Frustrating spins 1 on a 7-site fragment of the face-centred cubic lattice

All 7 sites have spin s = 1. H = Σ J Sᵢ·Sⱼ over 12 bonds:
J = 1 on 1–2, 2–3, 2–4, 3–5, 3–6, 4–5, 4–6, 6–7
J = x on 1–3, 2–6, 3–4, 4–7
As x rises from 0, bound the first point x* at which the ground state's total spin changes.

Bounds are rounded outwards (lower ones down, upper ones up), and the intercepts and slopes of the states' lines are rounded up. Percentages come from the printed bounds.

Write H = A + xB. For x ≤ 0, Lieb–Mattis applies to the sublattices {1,3,4,7} and {2,5,6}, of spins 4×1 = 4 and 3×1 = 3, so S = 1. Let E be the lowest energy with S = 1, and F that of the other 7 sectors. Certified diagonalization (<0.1 s) gives, at x = 0:
S | multiplets | energy ≥ | slope ⟨B⟩ ≤
0 | 36 | −9.942 | 2.533
1 | 91 | −10.541 | 3.611
2 | 105 | −9.506 | 3.488
3 | 84 | −7.804 | 3.317
4 | 49 | −5.286 | 3.289
The 3 sectors left out have energy ≥ −1.838.

Split B into solvable pieces, with S(…) summing spins:
  0.5 S₃·S(1,4) ≥ −0.5×1×(2 + 1) = −1.5; likewise S₄·S(3,7)
  0.5 S₁·S₃ ≥ −0.5×1×(1 + 1) = −1; likewise S₄·S₇
  S₂·S₆ ≥ −1×(1 + 1) = −2
Pairs in several pieces get their full J: 2×0.5 = 1 on 1–3, 3–4 (and pairs equivalent by symmetry). So B ≥ −2×1.5 − 2×1 − 2 = −7. By Weyl, F ≥ −9.942 − 7x while E's state at x = 0 gives E ≤ −10.54 + 3.611x, so x* ≥ 0.598/10.611 ≥ 0.0563.

E and F are concave, so they lie above their chords and below their states' lines ⟨A⟩ + x⟨B⟩. The spin holds while one of E's lines is under F's chords, and has changed once one of F's lines is under E's chords. A coarse scan first finds the spin changed at x = 0.5, so start there.
x = 0.5: E ≥ −8.87 with line −10.267 + 2.797x, and F ≥ −8.969 (S = 0) with line −9.476 + 1.016x.
  −10.267 + 2.797x minus F's chord is −0.325 at 0 and 0.1005 at 0.5, so x* ≥ 0.5×0.325/0.4255 ≥ 0.381.
  −9.476 + 1.016x minus E's chord is 1.065 at 0 and −0.098 at 0.5, so x* ≤ 0.5×1.065/1.163 ≤ 0.458.
x = 0.4: E ≥ −9.169 with line −10.425 + 3.144x, and F ≥ −9.097 (S = 0) with line −9.702 + 1.517x.
  [0, 0.4] is safe: at worst, at 0.4, −9.167 < −9.097.
  −10.425 + 3.144x minus F's chord is −0.0704 at 0.4 and 0.116 at 0.5, so x* ≥ 0.4 + 0.1×0.0704/0.1864 ≥ 0.437.
  −9.702 + 1.517x minus E's chord is 0.0738 at 0.4 and −0.0735 at 0.5, so x* ≤ 0.4 + 0.1×0.0738/0.1473 ≤ 0.451.
x = 0.455: E ≥ −8.9994 with line −10.3575 + 2.9852x, and F ≥ −9.0198 (S = 0) with line −9.5934 + 1.2609x.
  −10.3575 + 2.9852x minus F's chord is −0.06642 at 0.4 and 0.020566 at 0.455, so x* ≥ 0.4 + 0.055×0.06642/0.086986 ≥ 0.4419.
  −9.5934 + 1.2609x minus E's chord is 0.07996 at 0.4 and −0.0202905 at 0.455, so x* ≤ 0.4 + 0.055×0.07996/0.1002505 ≤ 0.4439.
x = 0.443: E ≥ −9.0355 with line −10.3755 + 3.0251x, and F ≥ −9.0353 (S = 0) with line −9.6202 + 1.3206x.
  [0.4, 0.443] is safe: at worst, at 0.443, −9.03538 < −9.03530.
  −10.3755 + 3.0251x minus F's chord is −0.0000807 at 0.443 and 0.0207205 at 0.455, so x* ≥ 0.443 + 0.012×0.0000807/0.0208012 ≥ 0.4430.
  −9.6202 + 1.3206x minus E's chord is 0.0003258 at 0.443 and −0.019927 at 0.455, so x* ≤ 0.443 + 0.012×0.0003258/0.0202528 ≤ 0.4432.

So 0.4430 ≤ x* ≤ 0.4432. The width is 0.045% of the lower end, and Weyl's bound reached 13% of that end. To first order in x, S = 0 would cross at (−9.942 + 10.541)/(3.611 − 2.533) ≈ 0.556. Classical spins start to cant near 0.427. Further diagonalization finds a ground state with S = 0 at x = 0.445, 0.5 and 1; S = 1 at x = 1.5, 2, 3, 5 and 10.